The lowest energy per electron in the pair-hopping model on the orthogonal-dimer chain

Spin-½ electrons move on an infinite one-dimensional lattice with sites A, B, C and D in each cell. Each cell's bonds, with the far end's cell offset in brackets, are of three types:
  α (sides): A–B, A–C, B–D, C–D, with t = 1, W = 1
  β (dimers): B–C, with t = 2, W = 4
  γ (dimers): D–A(1), with t = 2, W = 4
Each site has three bonds.

  H = Σ_bonds [−t T_ij − W P_ij] + Σ_sites U d_i,

with T_ij = Σ_σ (c†_iσ c_jσ + h.c.), n_i = n_i↑ + n_i↓, d_i = n_i↑ n_i↓ and P_ij = c†_i↑ c†_i↓ c_j↓ c_j↑ + h.c. Here U = −2. What is the least x = x_c for which H + xN ≥ 0 at every electron number N? Then −x_c is the infimum of the energy per electron.

Bounds are rounded outwards (lower ones down, upper ones up), and Lanczos's values of Δ up; a tiny safety margin can shift even round values. Percentages come from the printed bounds.

A lower bound on x_c. A pair of energy Δ shows that x_c ≥ −Δ/2. At wave number k the one-electron levels solve ε⁴ − 12ε² + (8 + 8 cos k)ε + 16 − 16 cos k = 0. Apply c†_A↑ c†_A↓ + c†_B↑ c†_B↓ + c†_C↑ c†_C↓ + c†_D↑ c†_D↓, summed over the cells R with phase exp(ikR) at k = 0, to the empty lattice. Lanczos's recursion from this state has the diagonal elements −8, −2, −2, −0.32, −10552/9525 and squared couplings 24, 28/3, 200/21, 73152/4375. Two vectors give Δ = −5 − √(9 + 24) ≤ −10.7445, and further ones −11.0098, −11.0399 and −11.0462.
A larger basis has every configuration, up to translation, that H reaches in a few steps from a pair within one site. With 134 of them, the lowest Δ is about −11.047 at k = 0, −10.995 at π/6, −10.842 at π/3, −10.596 at π/2, −10.272 at 2π/3, −9.914 at 5π/6 and −9.696 at π. At k = 0 the proved bounds are:
steps | configurations | x_c is at least
1 | 16 | 5.4084
2 | 26 | 5.5082
3 | 38 | 5.5214
4 | 48 | 5.5233
6 | 70 | 5.5236
Going on to 134 configurations adds nothing at this precision.
One electron at k = 0 has energy at most −4.0000, so x_c ≥ 4, which is no better.

An upper bound. Spread the terms of one cell of H + xN over equivalent places in a cluster operator h, or in several (I, II, …). The whole is then a positive sum of symmetric copies of these, so if the empty state is lowest in each, it is an exact ground state. The table has the least x for which this was proved, with each type of term's total shared equally and with the shares optimized. In equal sharing, each of several clusters counts once for every symmetric copy that it has per cell. The equivalent sites are A ~ D and B ~ C. Sites are named by position, so B1 is site B of cell 1.
row | sites | bonds | equal weights | optimized | excess over 5.5236 | seconds
(a) | B0 C0; D0 A1; A0 B0 | 1β; 1γ; 1α | 10.447 | 6.473 | 17% | <0.1
(b) | A0 B0 C0; B0 D0 A1 | 2α 1β; 1α 1γ | 8.551 | 6.001 | 8.6% | 0.2
(c) | B0 C0 D0 A1 | 2α 1β 1γ | 6.208 | 5.759 | 4.3% | <0.1
(d) | A0 B0 C0 D0 A1 | 4α 1β 1γ | 6.225 | 5.638 | 2.1% | 0.1
(e) | B0 C0 D0 A1 B1 C1 | 4α 2β 1γ | 5.668 | 5.668 | 2.6% | 0.2
(f) | D0 A1 B1 C1 D1 A2 | 4α 1β 2γ | 5.970 | 5.583 | 1.1% | 0.2
(g) | A0 B0 C0 D0 A1 B1 C1 | 6α 2β 1γ | 6.373 | 5.560 | 0.66% | 1
(h) | B0 C0 D0 A1 B1 C1 D1 A2 | 6α 2β 2γ | 5.943 | 5.541 | 0.32% | 5
(i) | A0 B0 C0 D0 A1 B1 C1 D1 | 8α 2β 1γ | 7.602 | 5.542 | 0.33% | 4

Row (a), with sites numbered from 1 as listed, has bonds β 12 in I, γ 12 in II and α 12 in III. At x = 6.48, take
  h on I = −2 T_12 − 4 P_12 + 6.477(n_1 + n_2)/2.
  h on II = −2 T_12 − 4 P_12 + 6.477(n_1 + n_2)/2.
  h on III = −4 T_12 − 4 P_12 − 4 d_1 − 4 d_2 + 6.483 n_1 + 6.483 n_2.
With 1, 2, … electrons the lowest levels are all positive: about 1.24, 0.005, 7.72, 12.95 on I; 1.24, 0.005, 7.72, 12.95 on II; 2.48, 0.02, 11.45, 17.93 on III. So x_c ≤ 6.48. The table's 6.473 has a separate certificate, not shown, with less rounded coefficients.

Row (b) has bonds α 12 13, β 23 in I and α 12, γ 23 in II. At x = 6.01, take
  h on I = −2.003(T_12 + T_13)/2 − 2 T_23 − 1.265(P_12 + P_13)/2 − 4 P_23 − 0.742 d_1 − 4.743(d_2 + d_3)/2 + 2.009 n_1 + 10.015(n_2 + n_3)/2.
  h on II = −1.997 T_12 − 2 T_23 − 2.735 P_12 − 4 P_23 − 5.252 d_2 + 1.994 d_3 + 0.743 d_1 + 8 n_2 + 2.011 n_3 + 2.005 n_1.
The levels are all positive: about 1.01, 0.009, 3.15, 4.87, 13.93, 18.56 on I; 0.89, 0.02, 2.68, 5.27, 15.53, 21.52 on II. So x_c ≤ 6.01. The table's 6.001 has a separate certificate.

Row (d) has bonds α 12 13 24 34, β 23, γ 45. At x = 5.64, take
  h = −0.795(T_12 + T_13)/2 − 3.205(T_24 + T_34)/2 − 2 T_23 − 2 T_45 + 0.348(P_12 + P_13)/2 − 4.348(P_24 + P_34)/2 − 4 P_23 − 4 P_45 + 0.01 d_1 − 6.291 d_4 + 2.281 d_5 − 4(d_2 + d_3)/2 + 0.11 n_1 + 9.425 n_4 + 1.745 n_5 + 11.28(n_2 + n_3)/2.
The levels are all positive: about 0.002, 0.003, 0.14, 0.29, 2.65, 4.53, 14.19, 18.27, 30.96, 37.12. So x_c ≤ 5.64. The table's 5.638 has a separate certificate.

Row (f) has bonds α 23 24 35 45, β 34, γ 12 56. At x = 5.59, take
  h = −4(T_23 + T_24 + T_35 + T_45)/4 − 2 T_34 − 2(T_12 + T_56)/2 − 4(P_23 + P_24 + P_35 + P_45)/4 − 4 P_34 − 4(P_12 + P_56)/2 + 3.838(d_1 + d_6)/2 − 7.838(d_2 + d_5)/2 − 4(d_3 + d_4)/2 + 0.974(n_1 + n_6)/2 + 10.206(n_2 + n_5)/2 + 11.18(n_3 + n_4)/2.
The levels are all positive: about 0.22, 0.01, 0.40, 1.02, 2.50, 3.97, 9.06, 11.87, 17.91, 21.01, 31.13, 36.72. So x_c ≤ 5.59. The table's 5.583 has a separate certificate.

Row (h) is best, and equal weights reach only 5.668. Result: 5.5236 ≤ x_c ≤ 5.541. So no larger complex can lie more than 0.0174 per electron below the best of the trial states. The upper bound comes from row (h), by a separate certificate that is not shown.